Ising model on the body-centred tetragonal lattice, with J₁, J₂, J₄, W and h

The infinite body-centred tetragonal lattice consists of the integer points (x, y, z) with all three coordinates even or all odd, with metric R² = x² + y² + 3z². Each site has a spin σ = ±1, and H = Σ J σᵢσⱼ + Σ W σᵢσⱼσₖ − Σ h σᵢ, counting each pair once, with couplings labelled by symmetry class. W acts on every image of the right triangle (0,0,0), (2,0,0), (0,2,0) (4 per site).

class | R² | example | pairs per site
1 | 4 | (0,0,0) to (2,0,0) | 2
2 | 5 | (0,0,0) to (1,1,1) | 4
4 | 12 | (0,0,0) to (0,0,2) | 1

Bound the ground-state energy per site, E₀, for (J₁, J₂, J₄, W, h) = (3, 1, 2, 1, 1), (3, 2, −1, 1, 14) and (5, 3, 2, 1, 46).

With spatial averages M = ⟨σ⟩, C = ⟨σᵢσⱼ⟩ and T = ⟨σᵢσⱼσₖ⟩, the energy per site is E = 2J₁C₁ + 4J₂C₂ + J₄C₄ + 4WT − hM. An inequality that holds in every state of a small cluster can be averaged over all the cluster's symmetry images. That makes it a linear constraint on these moments in any configuration, periodic or not. Below, a, b, c, … are the values on a cluster's sites, in order, and brackets give the classes of their pairs. Each step adds a constraint that the last optimum violates, and minimizes E again. The steps were picked from a wider search, with the final certificate known.

For (3, 1, 2, 1, 1), E = −M + 6C₁ + 4C₂ + 2C₄ + 4T. Term by term, E ≥ −17 at the moments (M, C₁, C₂, C₄, T) = (1, −1, −1, −1, −1).
On the pair a (0,0,0), b (0,0,2) [in class 4], L₁ = ⟨(1−a)(1−b)⟩ = 1 − 2M + C₄ ≥ 0. It was −2 at the last optimum; now linear programming gives E ≥ −16 at (0, −1, −1, −1, −1).
On the triangle a (0,0,0), b (1,1,1), c (0,0,2) [ab, bc in class 2; ac in 4], ⟨(a+b+c)²⟩ = 3 + 4C₂ + 2C₄ ≥ 1, as the sum is odd, so L₂ = 1 + 2C₂ + C₄ ≥ 0. It was −2; now E ≥ −13 at (1, −1, −1, 1, −1).
On (0,0,0), (2,0,0) [in class 1], L₃ = ⟨(1−a)(1−b)⟩ = 1 − 2M + C₁ ≥ 0. It was −2; now E ≥ −12 at (0, −1, −1, 1, −1).
On (0,0,0), (2,0,0), (0,2,0), add these lines, whose means follow the arrows:
  b + c → 2M
  ab + ac → 2C₁
  2abc → 2T
Over 2³ states the least sum is −2, so L₄ = 1 + M + C₁ + T ≥ 0. It was −1; now E ≥ −25/3 at (1/3, −1/3, −1, 1, −1).
On the tetrahedron a (0,0,0), b (2,0,0), c (1,−1,1), d (1,1,1) [ab, cd in 1; ac, ad, bc, bd in 2], ⟨(a+b+c+d−1)²⟩ = 5 − 8M + 4C₁ + 8C₂ ≥ 1, so L₅ = 1 − 2M + C₁ + 2C₂ ≥ 0. It was −2; now E ≥ −8 at (0, −1, 0, −1, 0).
The certificate is E + 8 = (1/2)L₁ + 4L₄ + 2L₅ + (3/2)(1 + C₄), in which no term is negative. From above, a search of periodic cells suggests σ = −1 only where x + y + z ≡ 0, 1 mod 4 (4-site cell). Per cell 8 of 8, 8 of 16 and 4 of 4 pairs are antiparallel, which matches the optimum, so E₀ = −8.
Relative to the ordering energy (a uniformly random configuration’s energy minus this one’s), 8, the gap went 113%, 100%, 63%, 50%, 4.2%, 0, and dropping one constraint reopens it to 4.2% (L₁), 50% (L₄) or 4.2% (L₅). For general couplings the multipliers are (4W + h − 4J₂)/2 on L₁, 4W on L₄, 2J₂ on L₅, 2J₁ − 2J₂ − 4W on (1 + C₁) and (4J₂ + 2J₄ − 4W − h)/2 on (1 + C₄). Varying h alone, the proof holds for 0 ≤ h ≤ 4.

For (3, 2, −1, 1, 14), E = −14M + 6C₁ + 8C₂ − C₄ + 4T. With L₁ to L₅, E ≥ −13 at (1, 1, 0, 1, −1).
On (0,0,0), (1,1,1) [in class 2], L₆ = ⟨(1−a)(1−b)⟩ = 1 − 2M + C₂ ≥ 0. It was −1; now E ≥ −12 at (1/2, 0, 0, 1, −1).
On the sites of L₄, add:
  −(b + c) → −2M
  −(ab + ac) → −2C₁
  2abc → 2T
Over 2³ states the least sum is −2, so L₇ = 1 − M − C₁ + T ≥ 0. It was −1/2; now E ≥ −35/3 at (1/3, −1/3, 0, 1, −1).
On the square a (0,0,0), b (2,0,0), c (0,2,0), d (2,2,0), add:
  ab + ac + bd + cd → 4C₁
  2(abc + abd + acd + bcd) → 8T
Over 2⁴ states the least sum is −4, so L₈ = 1 + C₁ + 2T ≥ 0. It was −4/3; now E ≥ −10 at (1/2, 0, 0, 1, −1/2).
On a (0,0,0), b (2,0,0), c (0,2,0), d (2,2,0), e (1,1,1), add:
  −4(a + b + c + d) − 8e → −24M
  ab + ac + bd + cd → 4C₁
  4(ae + be + ce + de) → 16C₂
  2(abc + abd + acd + bcd) → 8T
Over 2⁵ states the least sum is −12, so L₉ = 3 − 6M + C₁ + 4C₂ + 2T ≥ 0. It was −1; now E ≥ −9 at (1/3, −1/3, 0, 1, −1/3).
The certificate is E + 9 = 2L₃ + 2L₅ + L₈ + L₉ + (1 − C₄). Take σ = −1 only where 2x + y ≡ 0, 1 mod 6 (6-site cell). Per cell 8 of 12, 12 of 24 and 0 of 6 pairs are antiparallel, which matches the optimum, so E₀ = −9.
Relative to the ordering energy, 9, the gap went 44%, 33%, 30%, 11%, 0, and dropping one constraint reopens it to 44% (L₃), 22% (L₅), 8.9% (L₈) or 11% (L₉). As T = −1/3 − (1/6)L₃ − (1/3)L₅ + (1/3)L₈ + (1/6)L₉, any configuration within ε of E₀ has −1/3 − (1/6)ε ≤ T ≤ −1/3 + (1/3)ε.

For (5, 3, 2, 1, 46), E = −46M + 10C₁ + 12C₂ + 2C₄ + 4T. With L₁ to L₉, E ≥ −118/5 at (3/5, 1/5, 1/5, 1/5, −1/5).
On the octahedron a (1,1,−1), b (0,0,0), c (2,0,0), d (0,2,0), e (2,2,0), f (1,1,1), add:
  −8(b + c + d + e) − 12(a + f) → −56M
  bc + bd + ce + de → 4C₁
  4(ab + ac + ad + ae + bf + cf + df + ef) → 32C₂
  4af → 4C₄
  2(bcd + bce + bde + cde) → 8T
Over 2⁶ states the least sum is −24, so L₁₀ = 6 − 14M + C₁ + 8C₂ + C₄ + 2T ≥ 0. It was −4/5; now E ≥ −68/3 at (2/3, 1/3, 1/3, 1/3, 0).
The certificate is E + 68/3 = (5/6)L₁ + (21/2)L₃ + (8/3)L₆ + (5/3)L₇ + (7/6)L₁₀. Take σ = −1 only where 3x + 2y + 3z ≡ 0 mod 12 (6-site cell). Per cell 4 of 12, 8 of 24 and 2 of 6 pairs are antiparallel, which matches the optimum, so E₀ = −68/3.
Relative to the ordering energy, 68/3, the gap went 4.1%, 0, and dropping one constraint reopens it to 5.9% (L₁), 85% (L₃), 5.9% (L₆), 15% (L₇) or 4.1% (L₁₀). The simpler choice of σ = −1 only at (0,0,0), with periods (1,1,1), (3,−1,−1), (−1,3,−1) (4-site cell) has moments (1/2, 0, 1/4, 0, −1/2), so the certificate's nonzero term is L₆ = 1/4, and it lies (8/3)·(1/4) = 2/3 above the lower bound.

The searches whose results were kept took 1 s.